Branching on symmetry in a 2-RDM bound: 8 electrons in 6 orbitals of the molecule C=C(C)O with its O–H10 bond stretched to 1.75 Å

The molecule C₃H₆O (SMILES C=C(C)O, with its heavy atoms numbered from the left), with its O–H10 bond stretched from 0.96 to 1.75 Å. Bond lengths in Å: C1–C2 1.33. We keep 8 electrons in 6 localized RHF/6-31G* orbitals, and freeze the other 24. Filled in the mean field: 1 = sp(O), 2 = σ(O–H10), 3 = p(O), 4 = π(C1–C2). Empty: 5 = σ*(O–H10), 6 = π*(C1–C2).

H = Σ h_pq E_pq + ½ Σ (pq|rs)(E_pq E_rs − δ_qr E_ps), where E_pq = a_p†a_q + b_p†b_q, and a and b annihilate up and down electrons. Our bounds are for this finite model, defined by these rounded integrals, with h_pq = h_qp, (pq|rs) = (qp|rs) = (rs|pq) and all others zero. Repulsion integrals under 2 were replaced by their mean field. All energies are in millihartree.
h11 = −4614, h22 = −3516, h33 = −4141, h44 = −2292, h55 = −2996, h66 = −2185, h12 = −139, h15 = −30, h25 = −944, h34 = −119, h36 = −357, h46 = 297
(11|11) = 890, (11|22) = 534, (11|33) = 716, (11|44) = 241, (11|55) = 480, (11|66) = 289, (22|22) = 543, (22|33) = 519, (22|44) = 220, (22|55) = 521, (22|66) = 258, (33|33) = 750, (33|44) = 270, (33|55) = 460, (33|66) = 324, (44|44) = 463, (44|55) = 201, (44|66) = 461, (55|55) = 560, (55|66) = 234, (66|66) = 499
(12|12) = 59, (13|13) = 109, (15|15) = 50, (16|16) = 9, (23|23) = 25, (25|25) = 199, (26|26) = 2, (34|34) = 6, (35|35) = 17, (36|36) = 33, (46|46) = 130
(11|12) = −8, (11|15) = −8, (11|25) = 221, (11|34) = 2, (11|36) = 109, (11|46) = −47, (22|12) = 37, (22|15) = 31, (22|25) = 74, (22|34) = 8, (22|36) = 61, (22|46) = −47, (33|12) = 9, (33|15) = 5, (33|25) = 204, (33|34) = 10, (33|36) = 101, (33|46) = −60, (44|12) = −9, (44|15) = −11, (44|25) = 47, (44|36) = −36, (44|46) = 8, (55|12) = 25, (55|15) = 28, (55|25) = −5, (55|34) = 6, (55|36) = 54, (55|46) = −40, (66|12) = −6, (66|15) = −9, (66|25) = 62, (66|34) = 7, (66|36) = −32, (66|46) = −31
(12|15) = 53, (12|25) = 3, (12|36) = 4, (12|46) = −2, (13|14) = −5, (13|16) = 30, (13|23) = 13, (13|24) = −2, (13|26) = 4, (13|35) = 9, (13|56) = 3, (14|16) = −2, (15|25) = −4, (15|34) = −2, (15|36) = 4, (16|23) = 4, (16|35) = 3, (23|26) = 5, (23|35) = 20, (23|56) = 5, (25|36) = 36, (25|46) = −12, (26|35) = 5, (34|36) = −2, (34|46) = −24, (35|56) = 4, (36|46) = −4

We want a narrow window on the energy E of the lowest singlet. Does symmetry help more than further positivity conditions? The variational 2-RDM (two-electron reduced density matrix) lower bound, or bootstrap, is a semidefinite program. Its unknowns are the one- and two-body moments (expectation values), and it minimizes ⟨H⟩ under conditions that the true state meets. The moments that it finds, the minimizer, need not be those of any state. They can be taken real, and averaged over spin rotations and the changes of orbitals' signs that leave H unchanged. We start with the sum rules ⟨N⟩ = 8, ⟨E_pq N⟩ = 8⟨E_pq⟩ and ⟨S²⟩ = 0, and with ⟨O†O⟩ ≥ 0 for every O that removes two electrons (the P condition), adds two (Q) or moves one (G). Our plan from the start is to branch on a symmetry. In the first step we compare that with some cheap conditions, and then we set a target for the gap. At each later step we try further conditions, going on to larger ones, up to a limit, if none gains much. We shortlist them by their results, and from that list keep the cheapest that meets the target, or else the cheapest that gains at least nine tenths as much as the best.

For orbital 1, say, α1 = a1†a1, β1 = b1†b1, α1′ = 1 − α1, n1 = E11, m1 = 2 − n1, S1 is its spin, and s1 projects on single occupation. A configuration lists the number of electrons in each orbital. The upper bound comes from a trial state, here the lowest singlet eigenvector, at −16974.388. Its main configurations, with their weights rounded down, are 222200 85.5%, 202220 9.7%, 222002 2.6%, 212210 0.63%, 112220 0.39%, 202022 0.31%. Numbers are computed in floating point unless they are called proved. Proved bounds are rounded outwards. Unproved energies and gains can be off by 1 in their last digit, as we round them so that they add up. Working uses the printed numbers, an expectation value given without working uses the unrounded moments, and a 0 may be a small number rounded.

Step 1. P, Q and G give −16976.019, which leaves a gap of 1.631. We show a few of the moments, rounded, in units of 10⁻⁴. We mostly pick ones that differ a lot from the trial state's, or that a test below depends on.
moment | meaning | trial state | minimizer
m3 | holes in p(O) | 36 | 110
m3n5 | holes in p(O) times electrons in σ*(O–H10) | 30 | 136
n5n6 | electrons in σ*(O–H10) times electrons in π*(C1–C2) | 173 | 279
S4·S5 | spin correlation of π(C1–C2) and σ*(O–H10) | 0 | −42
S5·S6 | spin correlation of σ*(O–H10) and π*(C1–C2) | −7 | −37
E63² | a pair from p(O) to π*(C1–C2) | −358 | −739
E52E63 | electrons from σ(O–H10) to σ*(O–H10) and from p(O) to π*(C1–C2) | −734 | −995
Against the trial state, the minimizer changes the terms of H that move no electrons by +1.71. Among the others, it saves most on moving two electrons from σ(O–H10) and p(O) to σ*(O–H10) and π*(C1–C2) (−2.02), then a pair from p(O) to π*(C1–C2) (−1.26), then an electron from σ(O–H10) to σ*(O–H10) (−0.79).

To find the numbered tests, we scan thousands of simple inequalities at the minimizer, and pick a few that it breaks, favouring short ones with a large estimated gain.

(1) X = α4′ + β5 − α6 takes integer values, so X(X − 1) ≥ 0.
⟨½X(X − 1)⟩ = ⟨α6 + α4′β5 − α4′α6 − β5α6⟩ = 346 + 41 − 322 − 82 = −17, which is impossible. The trial state gives 8.9.

Erdahl's T1 condition is ⟨O†O + OO†⟩ ≥ 0 for any sum O of products of three annihilators. The three-body terms cancel. T2 is like T1, but for products of a creator followed by two annihilators. T2′ extends T2 by letting each of its two squares add its own single annihilators, on any of the same orbitals, to O. Braces limit O to some orbitals. Doublet or quartet limits O to that spin. We can ask that a few orbitals have a positive reduced density matrix, with only the electron numbers and spins that the other orbitals can complete. Its higher moments are new unknowns, shared with any other condition on those orbitals.
A condition's cost is its number of Lagrange multipliers: one for an equation or inequality, and r(r + 1)/2 for each spin block with r rows, which makes 2034 for P, Q and G. Its least eigenvalue is that of its matrix at the current minimizer, in the moments' units, with a row for each distinct product of operators. Its gain is the rise in the bound when we add it and solve again. A density matrix has a row for each allowed state. Higher moments are chosen to make the least eigenvalue as large as possible, even where kept conditions share them.
To search for good orbitals for a type of condition, we estimate the gains of many choices, solve with up to three of the most promising, and list the best. Other candidates may just take the orbitals of a numbered test. In all we solve with 10 conditions, and list 4.
condition | cost | least eigenvalue | gain
quartet T1 on {1,2,3,4,5} | 55 | 4.1 | 0.000
T2′ on {2,6} | 81 | −16 | 0.024
density matrix of {4,5,6} | 91 | −1.8 | 0.118
T1 on {2,3,4,6} | 220 | −24 | 0.500

Now consider symmetry. Every term of H changes the number of electrons in {1,2,5} by an even amount, so an eigenstate can be taken to have a definite parity there, which is that of the number of singly occupied orbitals.
{1,2,5} is even in the trial state, which requires four inequalities. The minimizer does worst on s1 + s2 − s5 ≥ 0, with ⟨s1 + s2 − s5⟩ = 52 + 133 − 205 = −20, which shows that it mixes in the other parity.

We can add the density matrix of such a set with both parities, or branch: solve once with only its even states and once with only its odd ones, and take the lower of the two bounds.
orbitals | both parities | even | odd | gain
{1,2,5} | −16975.920 | −16975.374 | −16900.100 | 0.645
As planned, we branch on {1,2,5}, which gains more than the best of the conditions above, though we put a low cap on their cost. The density matrix with both parities already gives 0.099 of that gain. Adding all of T1 instead would gain 0.849 at a cost of 2695. The odd branch is already above the trial state, so only the even one needs more work, and its gap is 0.986. We set a target of 0.2. From now on, a density matrix keeps only the states that can occur in that branch.

Step 2.
moment | meaning | trial state | minimizer
m3m4 | holes in p(O) times holes in π(C1–C2) | 7 | 49
m3n6 | holes in p(O) times electrons in π*(C1–C2) | 48 | 95
m4n5 | holes in π(C1–C2) times electrons in σ*(O–H10) | 149 | 305
n5n6 | electrons in σ*(O–H10) times electrons in π*(C1–C2) | 173 | 336
E52E63 | electrons from σ(O–H10) to σ*(O–H10) and from p(O) to π*(C1–C2) | −734 | −894

The negative eigenvalues of the whole T1 matrix, over spin orbitals, add up to −161 in those units, with most weight on products of the orbitals 246 (17%), 456 (13%), 366 (11%) and 255 (10%). Those of T2 add up to −1365, led by 4†36 (7%), 5†46 (7%), 6†56 (5%) and 5†25 (5%).

(2) This tests the amplitude for moving a pair from π(C1–C2) to π*(C1–C2) with the T1 operators u = a3a6b6, v = a4a6b6 and w = a3a4b4, writing (u,v) for ⟨u†v + vu†⟩.
(u,u) = ⟨α3α6β6 + α3′α6′β6′⟩ = ⟨α3′ − α3′α6 − α3′β6 + α6β6⟩ = 29 − 29 − 19 + 320 = 301
(v,v) = ⟨α4α6β6 + α4′α6′β6′⟩ = ⟨α4′ − α4′α6 − α4′β6 + α6β6⟩ = 317 − 317 − 311 + 320 = 9
(w,w) = ⟨α3α4β4 + α3′α4′β4′⟩ = ⟨1 − α3′ − α4′ − β4′ + α3′α4′ + α3′β4′ + α4′β4′⟩ = 10000 − 29 − 317 − 317 + 10 + 14 + 307 = 9668
(u,v) = ⟨−a4†a3 + a4†a3α6 + a4†a3β6⟩ = −43 + 43 + 39 = 39
(u,w) = ⟨a6†b6†b4a4⟩ = −1716
(v,w) = ⟨−a6†b6†b4a3⟩ = −172
For O = 6u − 4v + w, (O,O) = 36(301) + 16(9) + 9668 − 48(39) + 12(−1716) − 8(−172) = −440, which is impossible. The trial state gives 102. Mixing in 440/542 ≈ 81% of the trial state would repair it, so alone it can close at most that much of the gap.

(3) This tests the amplitude for moving a pair from p(O) to π(C1–C2) with the T2 operators u = b3†a4a6, v = b6†a4a6 and w = b4†a3a6.
(u,u) = ⟨β3′α4α6 + β3α4′α6′⟩ = ⟨α4′ − β3′α4′ + β3′α6 − α4′α6⟩ = 317 − 14 + 19 − 317 = 5
(v,v) = ⟨α4α6β6′ + α4′α6′β6⟩ = ⟨α6 − α4′α6 + α4′β6 − α6β6⟩ = 337 − 317 + 311 − 320 = 11
(w,w) = ⟨α3β4′α6 + α3′β4α6′⟩ = ⟨α3′ − α3′β4′ − α3′α6 + β4′α6⟩ = 29 − 14 − 29 + 311 = 297
(u,v) = ⟨b6†b3α4′ − b6†b3α6⟩ = −5 − 1 = −6
(u,w) = ⟨−a4†b4†b3a3⟩ = −53
(v,w) = ⟨−a3†b6†b4a4⟩ = −5
For O = 6u + 2v + w, (O,O) = 36(5) + 4(11) + 297 + 24(−6) + 12(−53) + 4(−5) = −279, which is impossible. The trial state gives 64.

Three sets in braces give the orbitals for each of O's three factors. A triangle inequality says that the probabilities of an occupation pattern on three spin orbitals and of its opposite have a nonnegative sum.
We solve with 11 conditions, and list 9.
condition | cost | least eigenvalue | gain
(2) alone | 1 | – | 0.095
(3) with any coefficients | 6 | −7.3 | 0.111
(2) with any coefficients | 6 | −8.3 | 0.096
quartet T2 on {3,4,6} | 45 | −9.0 | 0.166
T2 on {3,4,6}†{6}{3,4} | 99 | −7.4 | 0.127
density matrices of {2,3,5}, {2,5,6} and {3,4,6} | 209 | −4.9 | 0.383
T1 on {2,3,4,6} | 220 | −10 | 0.202
T2 on {3,4,6}†{3,6}{3,4,6} | 345 | −9.0 | 0.207
all triangle inequalities | 440 | 0.15 | 0.000
We keep the density matrices of {2,3,5}, {2,5,6} and {3,4,6}, and the gap falls to 0.603.

Step 3.
moment | meaning | trial state | minimizer
m2n6 | holes in σ(O–H10) times electrons in π*(C1–C2) | 168 | 225
m4n5 | holes in π(C1–C2) times electrons in σ*(O–H10) | 149 | 203
n5n6 | electrons in σ*(O–H10) times electrons in π*(C1–C2) | 173 | 236
E52E63 | electrons from σ(O–H10) to σ*(O–H10) and from p(O) to π*(C1–C2) | −734 | −885
E52E64 | electrons from σ(O–H10) to σ*(O–H10) and from π(C1–C2) to π*(C1–C2) | 319 | 433

The negative eigenvalues of T1 add up to −62, led by 246 (17%), 456 (16%), 256 (14%) and 255 (9%). Those of T2 add up to −564, led by 5†25 (8%), 2†25 (7%), 6†56 (4%) and 5†46 (4%).

We solve with 23 conditions, and list 12.
condition | cost | least eigenvalue | gain
quartet T2 on {2,4}†{3,5,6}{4,5,6} | 78 | −0.52 | 0.003
T1 on {2,5}{4,6}{3,4,6} | 157 | −4.8 | 0.028
T1 on {1,3,4,6} | 220 | −0.06 | 0.000
density matrices of {1,2,3}, {1,2,4} and {1,2,6} | 240 | −0.02 | 0.005
density matrices of {1,2,3}, {1,2,4}, {1,2,6} and {1,3,4} | 320 | −0.02 | 0.005
T2 on {3,4,6}†{3,6}{3,4,6} | 345 | 0.03 | 0.000
T2 on {1,2,5}†{4,6}{3,4,6} | 345 | −5.8 | 0.052
density matrix of {2,3,5,6} | 364 | −0.75 | 0.227
T1 on {2,3,4,5,6} | 875 | −5.8 | 0.032
quartet T2 on {2,3,4,5,6}†{2,3,5}{3,4,5,6} | 1035 | −6.3 | 0.128
T2 on {3,5,6}†{2,5}{1,2,3,4,6} | 2031 | −15 | 0.217
all of T1 | 2695 | −7.8 | 0.098
The last addition has cut the gain of T2 on {3,4,6}†{3,6}{3,4,6} from 0.207 to 0.000. We keep the density matrix of {2,3,5,6}, and the gap falls to 0.376.

Step 4.
moment | meaning | trial state | minimizer
m4 | holes in π(C1–C2) | 629 | 635
n6 | electrons in π*(C1–C2) | 663 | 671
S4·S6 | spin correlation of π(C1–C2) and π*(C1–C2) | −9 | −13
E52E63 | electrons from σ(O–H10) to σ*(O–H10) and from p(O) to π*(C1–C2) | −734 | −773
E52E64 | electrons from σ(O–H10) to σ*(O–H10) and from π(C1–C2) to π*(C1–C2) | 319 | 597
Against the trial state, the minimizer changes the terms of H that move no electrons by +0.33. Among the others, it saves most on moving two electrons from σ(O–H10) and π(C1–C2) to σ*(O–H10) and π*(C1–C2) (−0.67), then two electrons from σ(O–H10) and p(O) to σ*(O–H10) and π*(C1–C2) (−0.27).

The negative eigenvalues of T2 add up to −293, led by 5†25 (10%), 2†25 (10%), 4†45 (5%) and 4†24 (5%).

We solve with 4 conditions, and list 3.
condition | cost | least eigenvalue | gain
density matrices of {1,2,3,5} and {2,4,5,6} | 523 | −0.22 | 0.142
quartet T2 on {1,2,3,4,6}†{1,2,3,4,6}{2,3,4,5,6} | 2850 | −4.9 | 0.119
T2 on {1,2,4,5,6}†{2,4,5}{2,5,6} | 2950 | −1.7 | 0.001
We keep the density matrices of {1,2,3,5} and {2,4,5,6}, and the gap falls to 0.234.

Step 5. The unit is now 10⁻⁵.
moment | meaning | trial state | minimizer
S2·S6 | spin correlation of σ(O–H10) and π*(C1–C2) | 44 | 31
S3·S6 | spin correlation of p(O) and π*(C1–C2) | −125 | −140
S4·S6 | spin correlation of π(C1–C2) and π*(C1–C2) | −91 | −112
E52E64 | electrons from σ(O–H10) to σ*(O–H10) and from π(C1–C2) to π*(C1–C2) | 3186 | 4781
E62E53 | electrons from σ(O–H10) to π*(C1–C2) and from p(O) to σ*(O–H10) | 1381 | 1977

The negative eigenvalues of T1 add up to −30, led by 456 (33%), 366 (21%), 166 (15%) and 256 (11%). Those of T2 add up to −1515, led by 2†25 (10%), 5†25 (10%), 3†35 (4%) and 1†16 (4%).

We solve with 7 conditions, and list 5.
condition | cost | least eigenvalue | gain
density matrices of {1,2,4}, {1,2,6}, {1,3,4} and {1,3,6} | 320 | −1.8 | 0.005
all triangle inequalities | 440 | 4.1 | 0.000
T1 on {2,3,4,5,6} | 875 | −2.3 | 0.001
T2 on {2,3,4,5}†{3,4}{2,3,4,5,6} | 2486 | −5.5 | 0.007
quartet T2 on {1,2,3,4,6}†{1,2,3,4,6}{2,3,4,5,6} | 2850 | −24 | 0.043
We keep quartet T2 on {1,2,3,4,6}†{1,2,3,4,6}{2,3,4,5,6}, and the gap falls to 0.191.

That meets the target. Without branching, the same additions and the density matrix of {1,2,5} with both parities would leave 0.240. For comparison, the even branch would leave 0.607 with all of T1 at a cost of 2695, or 0.018 with all of T2′ at a cost of 30201.

For the conditions that we kept, the Lagrange multipliers write H as a constant plus terms with nonnegative expectation values (a sum-of-squares certificate, too long to print). Rounding them and the trial state, checking in exact arithmetic and rounding the result outwards proves that the odd branch is at least −16900.101, and that −16974.580 ≤ E ≤ −16974.388.
Evaluating the certificate in the trial state shows where the remaining gap is, rounded so as to add up: 0.016 in Q, 0.068 in G, 0.003 in the density matrices of {2,3,5}, {2,5,6} and {3,4,6}, 0.058 in the density matrix of {2,3,5,6}, 0.022 in the density matrices of {1,2,3,5} and {2,4,5,6} and 0.024 in quartet T2 on {1,2,3,4,6}†{1,2,3,4,6}{2,3,4,5,6}. The other conditions have under 0.001 each.